Three protons and four neutrons in the 0f7/2 shell with a delta force: bounds on the lowest I = 3/2, T = 1/2 level

Three protons and four neutrons occupy one j = 7/2 orbit, a finite basis of 16 states, as in the simplest model of ⁴⁷V on a ⁴⁰Ca core. In MeV,
H = −2 n₀ − 1.05 n₁ − 0.48 n₂ − 0.49 n₃ − 0.23 n₄ − 0.47 n₅ − 0.12 n₆ − 0.82 n₇,
where n_J counts the pairs of angular momentum J = 0, …, 7 (isospin 1 for even J, 0 for odd). The pair energies are those of an attractive contact force, scaled and rounded. Bound E, the lowest of the eleven levels with total spin I = 3/2 and isospin T = 1/2.

Bounds are rounded outwards (lower ones down, upper ones up), and the certificate's collected terms down. Gaps and percentages come from the printed numbers.

⟨H⟩ depends only on the mean n_J ≥ 0, so minimizing it under any conditions that every state obeys bounds E from below. There are 7·6/2 = 21 pairs, so E ≥ 21·(−2) = −42. Written as a sum over pairs, T² fixes Y = n₀ + n₂ + n₄ + n₆ at T(T + 1)/2 + 3·7·5/8 = 27/2. Likewise I² fixes X = 2 n₁ + 6 n₂ + 12 n₃ + 20 n₄ + 30 n₅ + 42 n₆ + 56 n₇ at I(I + 1) + 7·5·j(j + 1) = 15/4 + 2205/4 = 555. These sum rules give −27.11, at n₀ = 72/7, n₆ = 45/14 and n₇ = 15/2.

The square of the rank-k multipole operator (k = 2, …, 7) can't be negative. Recoupled into pairs, it is G_k = 7 + 2 Σ R_k(J) n_J ≥ 0, with R_k(J) = −8(−1)^J{7/2 7/2 J; 7/2 7/2 k} (a 6j symbol). The isovector one (k ≥ 1) is G′_k = 21 + 2 (Σ_(J even) − 3 Σ_(J odd)) R_k(J) n_J ≥ 0. The SO(5) quasi-spin Casimir gives n₀ = [(7 − v)(15 − v)/4 + t(t + 1) − 3/4]/8 at seniority v and reduced isospin t. State counting allows (v, t) = (3, 3/2), (3, 1/2), (5, 3/2), (5, 1/2) and (7, 1/2), with n₀ = 15/8, 3/2, 1, 5/8 and 0, so n₀ ≤ 15/8.

Of these 14 inequalities the minimum violates seven. Each step imposes the violated one that raises the bound most. Only the closest runners-up are named, and bounds come from the unrounded minima.
1. Imposing n₀ ≤ 15/8 gives E ≥ −14.83, at n₀ = 15/8, n₂ = 157/16, n₆ = 29/16 and n₇ = 15/2. In its place, G₇ (which was −14) would give −19.90, G₅ (which was −14) would give −20.79 and G′₁ (which was −32) would give −21.94.
2. G′₁ = 21 − (126 n₀ − 354 n₁ + 102 n₂ − 234 n₃ + 46 n₄ − 18 n₅ − 42 n₆ + 294 n₇)/63 is −227/7 there. Imposing G′₁ ≥ 0 gives E ≥ −14.10, at n₀ = 15/8, n₁ = 227/96, n₂ = 401/64, n₆ = 343/64 and n₇ = 493/96. In its place, G₇ (which was −5.9) would give −14.21.
3. G₃ = 7 − (462 n₀ + 286 n₁ + 22 n₂ − 186 n₃ − 202 n₄ + 6 n₅ + 238 n₆ − 98 n₇)/231 is −3.62 there. Imposing G₃ ≥ 0 gives E ≥ −13.80, at n₀ = 15/8, n₁ = 227/96, n₂ ≈ 4.61, n₄ ≈ 2.71, n₆ ≈ 4.30 and n₇ = 493/96.
4. G′₂ = 21 + (210 n₀ − 510 n₁ + 98 n₂ − 30 n₃ − 70 n₄ + 330 n₅ − 70 n₆ − 294 n₇)/105 is −1.5 there. Imposing G′₂ ≥ 0 gives E ≥ −13.71, at n₀ = 15/8, n₁ ≈ 2.265, n₂ ≈ 4.641, n₄ ≈ 2.659, n₅ ≈ 0.2075, n₆ ≈ 4.325 and n₇ ≈ 5.028.
Now all 14 hold. For a certificate, subtract the conditions with rounded multipliers, collect terms, and give all 21 pairs the lowest coefficient:
H ≥ H − 1.247 (15/8 − n₀) − 0.07041 G′₁ − 0.1265 G₃ − 0.06006 G′₂ − 0.5412 (Y − 27/2) − 0.01149 (X − 555)
≥ 7.7196 − 1.0205 n₀ − 1.0203 n₁ − 1.0202 n₂ − 0.9741 n₃ − 1.0202 n₄ − 1.0203 n₅ − 1.0204 n₆ − 1.0204 n₇
≥ 7.7196 − 21·1.0205 ≥ −13.72. The unrounded certificate, which isn't printed, proves the stronger −13.71.
Leaving out one group at a time, the linear program falls to −14.97 without seniority, to −14.12 without the G′_k and to −14.10 without the odd-rank G_k, and can spare the even-rank G_k.

Trial states in this sector bound E from above. One of greatest G₂, with n_J ≈ 1.18, 1.24, 3.91, 1.35, 3.86, 1.16, 4.55, 3.75, gives E ≤ −11.26. The best I = 3/2, T = 1/2 vector in 301 determinants (80 ms), with n_J ≈ 1.78, 0.92, 2.72, 1.19, 5.07, 1.76, 3.93, 3.63, gives E ≤ −11.84. The best vector's excess of 1.88 MeV over −13.72 comes from the certificate's terms (multiplier times value in the unrounded state), led by 0.06006·11.7 for G′₂ (37%), 0.1265·4.88 for G₃ (33%), 0.07041·5.14 for G′₁ (19%), 1.247·0.0994 for (15/8 − n₀) (7%) and 0.0464·1.19 for n₃ (3%). The other 1% is rounding and smaller terms.

For O of the form a†a†a† (T1) or a†a†a (T2), the three-body terms of O†O + OO† ≥ 0 cancel, which leaves 37 matrix conditions on the n_J, of size ≤ 8. Step 4 violates 21, above all T2 at rank 9/2 and isospin 1/2. That one implies −4 n₀ + 57 n₁ − 26 n₂ + 157 n₃ − 4 n₄ + 74 n₅ + 20 n₆ − 54 n₇ ≥ 0, where step 4 has −179, and this cut alone gives −13.19. With all 37, a minimum (uncertified) has n_J ≈ 1.88, 1.67, 3.82, 0.71, 3.17, 0.93, 4.63, 4.18.
conditions | E ≥ | gap | time
sum rules | −27.11 | 516% | <1 ms
linear program | −13.71 | 63% | 2 ms
+ T1 | −12.99 | 39% | 30 ms
+ T2 | −12.85 | 34% | 70 ms
Gaps to the upper bound are shares of the 2.96 MeV of binding below −8.88, the mean energy of all T = 1/2 states. So −12.85 ≤ E ≤ −11.84 MeV, with the lower bound from the T2 row, whose own certificate isn't printed.

Adding ⟨H⟩ ≤ −11.84 and extremizing each n_J encloses its mean in the true lowest state.
J | linear program | + T1, T2
0 | 0.37 to 1.88 | 1.16 to 1.88
1 | 0.00 to 3.12 | 0.40 to 2.17
2 | 0.93 to 7.89 | 1.63 to 5.35
3 | 0.00 to 3.54 | 0.00 to 2.94
4 | 0.00 to 7.85 | 2.19 to 6.21
5 | 0.00 to 4.14 | 0.26 to 3.22
6 | 2.20 to 6.78 | 3.27 to 5.94
7 | 2.32 to 5.13 | 2.71 to 4.27
An average state of this isospin has n₀ = 27/56, so the lowest one has at least 2.4 times as many J = 0 pairs.